Density-matrix conditions for a seven-site piece of the square lattice in the Hubbard model

The sites, with one orbital each, lie on a square grid:

         1   2
 3   4   5   6
     7

The seven nearest-neighbour bonds are 1–2, 3–4–5–6, 1–5, 2–6 and 4–7. The Hamiltonian is H = −t Σ hᵢⱼ + U Σ nᵢ↑nᵢ↓, where hᵢⱼ = Σσ (c†ᵢσ cⱼσ + h.c.) hops along a bond. Here t = 1 and U = 8, so energies are in units of t.

We bound E₀, the lowest energy of this finite lattice model with six electrons and any spin, by minimizing ⟨H⟩ under conditions that every two-electron density matrix obeys. The dual solutions are verified in interval arithmetic.

Bounds are rounded outwards (lower ones down, upper ones up). Gaps, gains and their percentages come from the printed numbers, and those marked ≤ are rounded up.

The one-electron levels are ±2.236, ±1.414 and 0 (three times), so six free electrons leave an open shell, with two in the three orbitals at 0. The best determinant found, with Sᶻ = 2, gives E₀ ≤ −2.755 and a Lanczos vector of spin 1 over 1225 determinants gives E₀ ≤ −3.543, a correlation energy of 0.788.

Averaged over spin rotations and the four permutations of the sites that preserve H, the one- and two-electron density matrices have 287 distinct entries, which fix ⟨H⟩ and are tied by ⟨Σnᵢ⟩ = 6 and ⟨c†c(Σnᵢ − 6)⟩ = 0. Condition D asks for ⟨A†A⟩ ≥ 0 for every combination A of products cc, which gives blocks of 28 singlet and 21 triplet pairs. Alone, it lets all 15 electron pairs take the ground state of two electrons with the one-body terms divided by 5. That energy is at least −0.7564 for a singlet and −0.7301 for a triplet, so E₀ ≥ 15×(−0.7564) = −11.3460. This puts 4.78 electrons in one orbital.

Q does the same for c†c†, and G for c†c less a constant, with 49 charge and 49 spin operators. T1 and T2 ask for ⟨A†A + AA†⟩ ≥ 0 with A made of ccc or of c†cc, in which three-electron terms cancel; T2 has 343 spin-½ and 147 spin-3/2 operators. Symmetry splits the blocks further.

conditions | largest block | seconds | E₀ ≥ | gap/correlation energy
DQ | 17 | 0.08 | −5.499 | 248%
DG | 27 | 0.1 | −4.571 | 130%
DQG | 27 | 0.2 | −4.411 | 110%
DQG + T1 | 50 | 0.2 | −4.014 | 60%
DQG + T2 terms within a bond | 29 | 0.2 | −4.368 | 105%
DQG + T2 terms on any two sites | 71 | 0.3 | −4.084 | 69%
DQG + T1 + T2 | 155 | 1.5 | −3.792 | 32%

The optima found violate the missing conditions by these lowest eigenvalues, for A with a unit vector of coefficients over distinct products of spin orbitals.

optimum | Q (singlet, triplet) | G (charge, spin) | T1 (spin ½, 3/2) | T2 (spin ½, 3/2)
D | −1.8, −1.8 | −3.8, −9.6 | −1.9, −1.9 | −9.6, −9.6
DQ | imposed | −0.36, −0.45 | −0.15, −0.095 | −0.52, −0.54
DG | −0.061, ≥ 0 | imposed | −0.10, −0.032 | −0.13, −0.067
DQG | imposed | imposed | −0.083, −0.040 | −0.11, −0.086
DQG + T1 | imposed | imposed | imposed | −0.046, −0.059

A most violated T2 operator at the DQG optimum has 2%, 63% and 35% of its weight on one, two and three sites. Of the 0.619 that T1 and T2 gain together, T1 alone brings 64% and T2 within bonds 7%. Taking one block out of DQG lowers its unrounded bound by 1.465 for D's singlets, 0.324 for G's spin block, 0.160 for Q's singlets, 0.037 for G's charge block and 0.012 for D's triplets, and by under 0.001 for Q's triplets. Some of the uncertified optimal moments compare with the symmetry-averaged trial state's as follows.

moment | DQ | DQG | all five | trial state
⟨n₁⟩ | 0.855 | 0.848 | 0.866 | 0.902
⟨n₂⟩ | 0.844 | 0.857 | 0.871 | 0.877
⟨n₃⟩ | 0.876 | 0.899 | 0.901 | 0.919
⟨n₄⟩ | 0.852 | 0.827 | 0.814 | 0.786
⟨n₅⟩ | 0.842 | 0.822 | 0.781 | 0.694
⟨n₁↑n₁↓⟩ | 0.006 | 0.011 | 0.020 | 0.026
⟨n₂↑n₂↓⟩ | 0.007 | 0.012 | 0.020 | 0.022
⟨n₃↑n₃↓⟩ | 0.005 | 0.007 | 0.012 | 0.011
⟨n₄↑n₄↓⟩ | 0.015 | 0.025 | 0.039 | 0.036
⟨n₅↑n₅↓⟩ | 0.006 | 0.015 | 0.025 | 0.024
⟨h₁₂⟩ | 0.873 | 0.734 | 0.676 | 0.646
⟨h₁₅⟩ | 0.727 | 0.669 | 0.671 | 0.643
⟨h₃₄⟩ | 0.978 | 0.789 | 0.744 | 0.684
⟨h₄₅⟩ | 0.742 | 0.729 | 0.784 | 0.839
⟨S₁·S₂⟩ | −0.474 | −0.311 | −0.272 | −0.313
⟨S₁·S₅⟩ | −0.321 | −0.232 | −0.193 | −0.140
⟨S₃·S₄⟩ | −0.605 | −0.323 | −0.272 | −0.251
⟨S₄·S₅⟩ | −0.297 | −0.165 | −0.157 | −0.131
natural occupation 2 | 1.805 | 1.566 | 1.533 | 1.455
natural occupation 3 | 0.711 | 0.781 | 0.845 | 1.000
natural occupation 4 | 0.702 | 0.748 | 0.809 | 1.000
natural occupation 5 | 0.595 | 0.719 | 0.610 | 0.471

As the electron number N varies, the first three rungs give these lower bounds.

N | best determinant | trial spin | E₀ ≤ | DQ | DG | DQG | last gap/correlation energy
2 | −3.65028 | 0 | −3.93513 | −3.93514 | −3.93514 | −3.93514 | ≤0.01%
3 | −4.125 | 1/2 | −4.889 | −5.209 | −4.954 | −4.932 | 5.6%
4 | −4.116 | 0 | −5.260 | −6.134 | −5.418 | −5.381 | 11%
5 | −3.665 | 1/2 | −4.553 | −6.092 | −5.238 | −5.132 | 65%
6 | −2.755 | 1 | −3.543 | −5.499 | −4.571 | −4.411 | 110%
7 | −1.699 | 1/2 | −2.196 | −3.698 | −2.502 | −2.479 | 57%
8 | 5.245 | 1 | 4.457 | 2.501 | 2.066 | 3.589 | 110%